Concavity in a coupling for the quantum dimer model on a graph of ten sites and 18 bonds

The bonds ⟨ij⟩ are 1–2, 1–3, 2–3, 2–4, 2–5, 3–5, 3–6, 3–7, 4–5, 4–8, 5–7, 5–8, 5–9, 6–7, 6–10, 7–9, 7–10, 8–9. The states are the coverings of all sites by disjoint bonds. Each way of re-pairing two dimers has amplitude −t, and adds v to the energy of the covering that allows it. Bound the lowest eigenvalue E(v) over the whole range given, and at its midpoint the ground-state mean O of dH/dv, which is the number of possible re-pairings.
  (a) t = 1; 1 ≤ v ≤ 5
  (b) t = 3; 1 ≤ v ≤ 3
  (c) t = 1; 3 ≤ v ≤ 7
  (d) t = 2; −2 ≤ v ≤ 0

Bounds are rounded outwards (lower ones down, upper ones up). Percentages come from the rounded numbers as printed.

(a) No off-diagonal element is positive, so by Perron–Frobenius some ground state is nonnegative and has every symmetry. The amplitudes are ψ₁ on [1–2 3–5 4–8 6–10 7–9], ψ₂ on [1–2 3–6 4–5 7–10 8–9], ψ₃ on [1–2 3–6 4–8 5–9 7–10], ψ₄ on [1–2 3–7 4–5 6–10 8–9], ψ₅ on [1–2 3–7 4–8 5–9 6–10], ψ₆ on [1–3 2–4 5–7 6–10 8–9], ψ₇ on [1–3 2–4 5–8 6–10 7–9], ψ₈ on [1–3 2–5 4–8 6–10 7–9]. On the amplitudes, H acts as
  (Hψ)₁ = 2vψ₁ − ψ₅ − ψ₈
  (Hψ)₂ = 2vψ₂ − ψ₃ − ψ₄
  (Hψ)₃ = −ψ₂ + 2vψ₃ − ψ₅
  (Hψ)₄ = −ψ₂ + 2vψ₄ − ψ₅
  (Hψ)₅ = −ψ₁ − ψ₃ − ψ₄ + 3vψ₅
  (Hψ)₆ = vψ₆ − ψ₇
  (Hψ)₇ = −ψ₆ + 2vψ₇ − ψ₈
  (Hψ)₈ = −ψ₁ − ψ₇ + 2vψ₈

For any positive ψ, the lowest level is a weighted average of the entry-by-entry ratios Hψ/ψ, as the overlap of ψ with that nonnegative ground state shows. So the least ratio is a lower bound (Barta). Barta's bound at the two ends:
  at v = 1, ψ = (1, 1, 1, 1, 1, 1, 1, 1) gives Hψ = (0, 0, 0, 0, 0, 0, 0, 0) and E ≥ 0
  at v = 5, ψ = (1, 1, 1, 1, 1, 59, 12, 3) gives Hψ = (6, 8, 8, 8, 12, 283, 58, 17) and E ≥ 283/59 ≥ 4.79
A minimum of linear functions is concave, so in between E lies above the chord through these bounds: E ≥ −1.1975 + 1.1975v.

The trial state (0, 0, 0, 0, 0, 9, 3, 1) gives
  E ≤ [−27 − 30 − 3 + (81 + 18 + 2)v]/(81 + 9 + 1) = (−60 + 101v)/91,
so 2.395 ≤ E(3) ≤ 2.68. The midpoint's ground state is a trial state at both ends, so E(midpoint ± s) ≤ E(midpoint) ± sO. Thus (4.79 − 2.68)/2 ≤ O ≤ (2.68)/2, or 1.055 ≤ O ≤ 1.340. Numerically (uncertified) E(3) ≈ 2.667 and O ≈ 1.111, so the range is 26% of |O|.

(b) Now
  (Hψ)₁ = 2vψ₁ − 3ψ₅ − 3ψ₈
  (Hψ)₂ = 2vψ₂ − 3ψ₃ − 3ψ₄
  (Hψ)₃ = −3ψ₂ + 2vψ₃ − 3ψ₅
  (Hψ)₄ = −3ψ₂ + 2vψ₄ − 3ψ₅
  (Hψ)₅ = −3ψ₁ − 3ψ₃ − 3ψ₄ + 3vψ₅
  (Hψ)₆ = vψ₆ − 3ψ₇
  (Hψ)₇ = −3ψ₆ + 2vψ₇ − 3ψ₈
  (Hψ)₈ = −3ψ₁ − 3ψ₇ + 2vψ₈

Barta's bound at the two ends:
  at v = 1, ψ = (31, 35, 37, 37, 43, 9, 15, 22) gives Hψ = (−133, −152, −160, −160, −186, −36, −63, −94) and E ≥ −152/35 ≥ −4.35
  at v = 3, ψ = (1, 1, 1, 1, 1, 1, 1, 1) gives Hψ = (0, 0, 0, 0, 0, 0, 0, 0) and E ≥ 0
The chord gives E ≥ −6.525 + 2.175v.

The trial state (12, 14, 14, 14, 15, 5, 7, 9) gives
  E ≤ [−864 − 1176 − 1218 − 1218 − 1800 − 105 − 294 − 513 + (288 + 392 + 392 + 392 + 675 + 25 + 98 + 162)v]/(144 + 196 + 196 + 196 + 225 + 25 + 49 + 81) = (−7188 + 2424v)/1112,
so −2.175 ≤ E(2) ≤ −2.1. The ends then give (2.1) ≤ O ≤ (−2.1 + 4.35), or 2.100 ≤ O ≤ 2.250. Numerically E(2) ≈ −2.106 and O ≈ 2.172, so the range is 6.9% of |O|.

(c) Now
  (Hψ)₁ = 2vψ₁ − ψ₅ − ψ₈
  (Hψ)₂ = 2vψ₂ − ψ₃ − ψ₄
  (Hψ)₃ = −ψ₂ + 2vψ₃ − ψ₅
  (Hψ)₄ = −ψ₂ + 2vψ₄ − ψ₅
  (Hψ)₅ = −ψ₁ − ψ₃ − ψ₄ + 3vψ₅
  (Hψ)₆ = vψ₆ − ψ₇
  (Hψ)₇ = −ψ₆ + 2vψ₇ − ψ₈
  (Hψ)₈ = −ψ₁ − ψ₇ + 2vψ₈

Barta's bound at the two ends:
  at v = 3, ψ = (3, 1, 1, 1, 1, 59, 20, 7) gives Hψ = (10, 4, 4, 4, 4, 157, 54, 19) and E ≥ 157/59 ≥ 2.66
  at v = 7, ψ = (1, 1, 1, 1, 1, 55, 8, 2) gives Hψ = (11, 12, 12, 12, 18, 377, 55, 19) and E ≥ 377/55 ≥ 6.85
The chord gives E ≥ −0.4825 + 1.0475v.

The trial state (0, 0, 0, 0, 0, 15, 3, 1) gives
  E ≤ [−45 − 48 − 3 + (225 + 18 + 2)v]/(225 + 9 + 1) = (−96 + 245v)/235,
so 4.755 ≤ E(5) ≤ 4.81. The ends then give (6.85 − 4.81)/2 ≤ O ≤ (4.81 − 2.66)/2, or 1.020 ≤ O ≤ 1.075. Numerically E(5) ≈ 4.800 and O ≈ 1.040, so the range is 5.3% of |O|.

(d) Now
  (Hψ)₁ = 2vψ₁ − 2ψ₅ − 2ψ₈
  (Hψ)₂ = 2vψ₂ − 2ψ₃ − 2ψ₄
  (Hψ)₃ = −2ψ₂ + 2vψ₃ − 2ψ₅
  (Hψ)₄ = −2ψ₂ + 2vψ₄ − 2ψ₅
  (Hψ)₅ = −2ψ₁ − 2ψ₃ − 2ψ₄ + 3vψ₅
  (Hψ)₆ = vψ₆ − 2ψ₇
  (Hψ)₇ = −2ψ₆ + 2vψ₇ − 2ψ₈
  (Hψ)₈ = −2ψ₁ − 2ψ₇ + 2vψ₈

Barta's bound at the two ends:
  at v = −2, ψ = (27, 24, 31, 31, 56, 2, 6, 13) gives Hψ = (−246, −220, −284, −284, −514, −16, −54, −118) and E ≥ −257/28 ≥ −9.18
  at v = 0, ψ = (37, 40, 44, 44, 57, 7, 15, 24) gives Hψ = (−162, −176, −194, −194, −250, −30, −62, −104) and E ≥ −97/22 ≥ −4.41
The chord gives E ≥ −4.41 + 2.385v.

The trial state (8, 8, 10, 10, 15, 1, 2, 4) gives
  E ≤ [−304 − 320 − 460 − 460 − 840 − 4 − 20 − 80 + (128 + 128 + 200 + 200 + 675 + 1 + 8 + 32)v]/(64 + 64 + 100 + 100 + 225 + 1 + 4 + 16) = (−2488 + 1372v)/574,
so −6.795 ≤ E(−1) ≤ −6.72. The ends then give (−4.41 + 6.72) ≤ O ≤ (−6.72 + 9.18), or 2.310 ≤ O ≤ 2.460. Numerically E(−1) ≈ −6.728 and O ≈ 2.386, so the range is 6.3% of |O|.